Magnetization steps of spins 1 on a centred cube

All 9 sites have spin s = 1. H = Σ J Sᵢ·Sⱼ over 20 bonds:
J = 1 on the path 1–2–…–9, 1–4, 1–6, 1–9, 2–7, 2–9, 3–8, 3–9, 4–9, 5–8, 5–9, 6–9, 7–9
Bound the lowest energy E(S) of each total spin. With M the total Sᶻ, which M are provably the ground state's in H − hM?

Bounds on E(S) are rounded outwards (lower ones down, upper ones up). Gaps, steps and percentages come from the printed numbers.

The polarized state has E(9) = 20×1 = 20. A magnon Σ uᵢS⁻ᵢ lowers this by ε if εuᵢ = Σⱼ J sⱼ(uᵢ − uⱼ). Here Σⱼ J sⱼ is 4 on {1…8} and 8 on {9}, which leads to ε(ε − 3)³(ε − 5)³(ε − 7)(ε − 9) = 0. The largest ε is 9. With each spin split into 2s spins 1/2, magnons are bosons whose hard cores and SᶻSᶻ repulsion (J > 0) only raise the energy, so E(9 − k) ≥ 20 − 9k, and ε is the saturation field. A mode with this ε has u = 1 on {1…8} and −8 on {9}.

For S = 7, split H − 8M into solvable pieces and their symmetry images, whose minima add up to a lower bound. S(A) sums the spins on the sites A, and a ⊗ b → c gives the sizes of two spins and of their sum. M′ is a piece's own M:
  (1/6) S₉·S(1,2,3,4) − (2/3)M′ is least at 1 ⊗ 4 → 3: (1/6)×(−5) − (2/3)×3 = −17/6 [6 images]
  (1/12) S(1,2,9)² − (1/3)M′ is least at spin 1: (1/12)×2 − (1/3)×1 = −1/6 [12 images]
  (5/12) S(1,3)·S(2,4) − (5/3)M′ is least at 2 ⊗ 2 → 3: (5/12)×0 − (5/3)×3 = −5 [6 images]
Bonds in several pieces get their full J: 2×5/12 + 1/6 = 1 on 1–2; 6×1/6 = 1 on 1–9 (and bonds equivalent by symmetry). The pieces' fields total 3×5/3 + 3×2/3 + 3×1/3 = 8 on 1…8; 6×2/3 + 12×1/3 = 8 on 9. Subtract the squares' s(s+1) terms, 6. The sum is −6×17/6 − 12×1/6 − 6×5 − 6 = −55, so at M = S, E(S) ≥ −55 + 8S.

A moment bound minimizes ⟨H⟩ requiring only ⟨O†O⟩ ≥ 0 for spin polynomials O of a given degree (at degree 3, scalars and vectors on connected sites), and that S² acts as S(S+1) in the moments used. From degree 2 it also uses two facts about a sector's lowest state: ⟨[H, Sᵢ·Sⱼ×Sₖ]⟩ = 0, and ⟨[O, [H, O]]⟩ ≥ 0 for O = Σ c Sᵢ·Sⱼ. At S = 7 the sizes are 4 (<0.1 s), 38 (<0.1 s) and 205 (0.3 s) moments. Certified bounds on E(S), with the pieces retuned for each S:
S | multiplets | magnons ≥ | pieces ≥ | degree 1 ≥ | degree 2 ≥ | degree 3 ≥ | trial ≤
8 | 8 | 11.000 | 9.666 | −1.251 | 10.999 | 10.999 | 11.000
7 | 36 | 2.000 | 1.000 | −6.896 | 2.999 | 2.999 | 3.001
6 | 111 | −7.000 | −5.250 | −11.792 | −2.122 | −2.001 | −1.999
5 | 258 | −16.000 | −10.000 | −15.937 | −6.483 | −6.335 | −6.328
4 | 468 | −25.000 | −14.000 | −19.332 | −10.087 | −9.947 | −9.931
3 | 672 | −34.000 | −18.000 | −21.975 | −12.929 | −12.814 | −12.794
2 | 750 | −43.000 | −20.667 | −23.867 | −15.005 | −14.919 | −14.899
1 | 603 | −52.000 | −22.667 | −25.001 | −16.313 | −16.249 | −16.235
0 | 232 | −61.000 | −22.667 | −25.251 | −16.851 | −16.800 | −16.796

Relative to the spectrum's width, about 20 + 16.796 = 36.796, the worst gaps to the trial energies are 120% for magnons (at S = 0), 17% for pieces (at S = 1), 33% for degree 1 (at S = 8), 0.42% for degree 2 (at S = 4) and 0.054% for degree 3 (at S = 2).

M = S is lowest wherever its trial energy − hS is below the lower bound − hS′ of every other spin S′. That proves these steps below saturation:
  M = 0 between h = 0 and −16.249 + 16.796 = 0.547
  M = 1 between h = −16.235 + 16.8 = 0.565 and −14.919 + 16.235 = 1.316
  M = 2 between h = −14.899 + 16.249 = 1.35 and −12.814 + 14.899 = 2.085
  M = 3 between h = −12.794 + 14.919 = 2.125 and −9.947 + 12.794 = 2.847
  M = 4 between h = −9.931 + 12.814 = 2.883 and −6.335 + 9.931 = 3.596
  M = 5 between h = −6.328 + 9.947 = 3.619 and −2.001 + 6.328 = 4.327
  M = 6 between h = −1.999 + 6.335 = 4.336 and 2.999 + 1.999 = 4.998
  M = 7 between h = 3.001 + 2.001 = 5.002 and 11 − 3.001 = 7.999
  M = 8 between h = 11 − 2.999 = 8.001 and 20 − 11 = 9
The widest of these, at 7/9 of the full M, spans 33% of the saturation field.